A donor in a parabolic wire and a transverse magnetic field

The confinement has ω_x = 2 and ω_z = 2, and B = 1 lies along z. In effective atomic units and without spin, H = ½(p + A)² + 2x² + 2z² − 1/r, with A = (0, x, 0). Enclose E, the lowest level with even parity under (x, y) → (−x, −y) and even parity under z → −z, in the 3D continuum.

Bounds, including intermediate ones, are rounded outwards (lower ones down, upper ones up). Gaps and percentages come from the printed numbers.

Expanded, H = H₀ − 1/r with H₀ = ½p² + 2.5x² + 2z² + x p_y. Its normal modes have Ω⁴ − 5Ω² = 0, or Ω = 0 and 2.236; Ω = 2 along z. So its spectrum in the sector starts at E₀ ≈ 2.118.

By the diamagnetic inequality, 0.275(p + A)² − 1/r ≥ −0.5/0.55. The rest of H is at least 1.378, so E ≥ 0.468. Giving 0.275p² to the attraction puts its level n = 1 at −0.5/0.55. Then H₀ − 0.275p² has Ω⁴ − 2.25Ω² = 0, or Ω = 0 and 1.5; Ω = 1.3416 along z, so it's at least 1.420. Together, E ≥ 0.510. From above, the trial function e^(−λr) with nℓ, m = 1s, 0 has ⟨H⟩ = 0.5λ² − λ + 4.5/λ², and λ = 2 gives E ≤ 1.125.

To prove E ≥ ε, show that H − ε has no negative eigenvalue. For a share t of the kinetic energy, write H − ε = [t(p² + λ²)/2 − 1/r] + W. The bracket is diagonal in the Sturmians, which are Coulomb functions with the common exponent λ and ⟨1/r⟩ = 1. Its entries are tλn − 1, with n = radial nodes + ℓ + 1, so only the first few are negative. If W ≥ 0, then W ≥ WP(PWP)⁻¹PW for any projector P (Aronszajn), and with P on a few Sturmians that leaves a finite matrix. For one function φ, with w = ⟨s, Wφ⟩ on each Sturmian s, the determinant changes sign, so that one negative eigenvalue is lifted, if ⟨φ, Wφ⟩ + Σw²/(tλn − 1) < 0. Sturmians left out of a table have w = 0.

Take t = 0.33, λ = 2.5 and ε = 0.68. Then H₀ − 0.165p² has Ω⁴ − 3.35Ω² = 0, or Ω = 0 and 1.83030; Ω = 1.63707 along z, so it's at least 1.7336. That is at least ε + tλ²/2 = 1.71125, so W ≥ 0. For the single Sturmian φ with nℓ, m = 1s, 0,
  Wφ = [1.675/r − 3.805 + 2.5x² + 2z² + x p_y]φ.
The table has each operator's element between s and φ at λ = 1. By scaling, w is their sum with the weights −3.805/2.5 = −1.522, 2.5/2.5³ = 0.16, 2/2.5³ = 0.128 and 1/2.5 = 0.4, plus 1.675 for s = φ.
s (nℓ, m) | overlap | x² | z² | x p_y | w | tλn − 1 | w²/(tλn − 1)
1s, 0 | 1 | 1 | 1 | 0 | 0.44100 | −0.175 | −1.1113
2s, 0 | −√2/2 | −3√2/2 | −3√2/2 | 0 | 0.46528 | 0.65 | 0.33305
3s, 0 | 0 | √3 | √3 | 0 | 0.49883 | 1.475 | 0.16870
3d, 2 | 0 | 3/2 | 0 | 1/2 | 0.44000 | 1.475 | 0.13125
3d, 0 | 0 | −√6/2 | √6 | 0 | 0.11758 | 1.475 | 0.0093729
3d, −2 | 0 | 3/2 | 0 | −1/2 | 0.040000 | 1.475 | 0.00108
4s, 0 | 0 | −1/2 | −1/2 | 0 | −0.14400 | 2.3 | 0.0090157
4d, 2 | 0 | −√6/4 | 0 | 0 | −0.097980 | 2.3 | 0.00417
4d, 0 | 0 | 1/2 | −1 | 0 | −0.048000 | 2.3 | 0.00100
4d, −2 | 0 | −√6/4 | 0 | 0 | −0.097980 | 2.3 | 0.00417
The last column and ⟨φ, Wφ⟩ = 0.44100 add up to −0.0085 < 0. That lifts the bracket's only negative entry, so E ≥ 0.68.

Now P takes all Sturmians with n ≤ N. The upper bound is Rayleigh–Ritz's in the same shells, with its own λ, and both are checked in interval arithmetic.
N | functions | λ | t | lower | upper | gap/binding | seconds, given λ
1 | 1 | 2.4 | 0.35 | 0.691 | 1.13 | 0.33 | 0.01
2 | 2 | 3.5 | 0.195 | 0.700 | 0.97 | 0.20 | 0.03
3 | 6 | 2.7 | 0.284 | 0.752 | 0.826 | 0.056 | 0.02
5 | 19 | 3 | 0.238 | 0.7762 | 0.7912 | 0.011 | 0.02
7 | 44 | 4 | 0.146 | 0.7823 | 0.78617 | 0.0029 | 0.04
10 | 110 | 3 | 0.236 | 0.78483 | 0.78534 | 3.8e-4 | 0.1
14 | 280 | 4 | 0.146 | 0.785187 | 0.7852150 | 2.1e-5 | 0.5
17 | 489 | 5 | 0.098 | 0.7852065 | 0.7852093 | 2.1e-6 | 0.9
With E₀ ≈ 2.11803399, the binding energy obeys 1.3328246 ≤ E₀ − E ≤ 1.3328275, and relative gaps use its lower end. The earlier lower bounds fall short of the best upper one by 24% (diamagnetic inequality), 21% (shared kinetic energy) and 7.9% (one-function projection).

Keeping only the lowest angular momenta, at N = 14 and the same λ, with t searched afresh:
max ℓ | its weight in ψ at N = 17 (uncertified) | lower | upper
0 | 0.9538 | 0.704 | 0.94
2 | 0.0421 | 0.768 | 0.805
4 | 0.0036 | 0.7810 | 0.7886
6 | 4.2e-4 | 0.7841 | 0.78583
8 | 5.8e-5 | 0.78495 | 0.78534

The best Ritz function's moments (uncertified), with the first trial's in brackets, are ⟨1/r⟩ ≈ 1.74 (2.00), ⟨x²⟩ ≈ 0.187 (0.250), ⟨y²⟩ ≈ 0.414 (0.250), ⟨z²⟩ ≈ 0.195 (0.250) and ⟨L_z⟩ ≈ 0.0689 (0).

Varying B:
B | E₀ | binding at least | at most
0.35 | 2.015 | 1.2876 | 1.2877
0.7 | 2.059 | 1.3074 | 1.3075
1 | 2.118 | 1.3328 | 1.3329
1.4 | 2.221 | 1.3755 | 1.3756

The sector's lowest level of H + gz² is concave in g, and its slope is the mean ⟨z²⟩. So the chords between lower bounds at ±g and E ≤ 0.7852093 enclose that mean.
g | lower at g | lower at −g | mean ≥ | ≤
0.6 | 0.8961858 | 0.6604675 | 0.184 | 0.208
0.06 | 0.7968384 | 0.7734395 | 0.1938 | 0.1962
0.006 | 0.7863756 | 0.7840359 | 0.1943 | 0.1956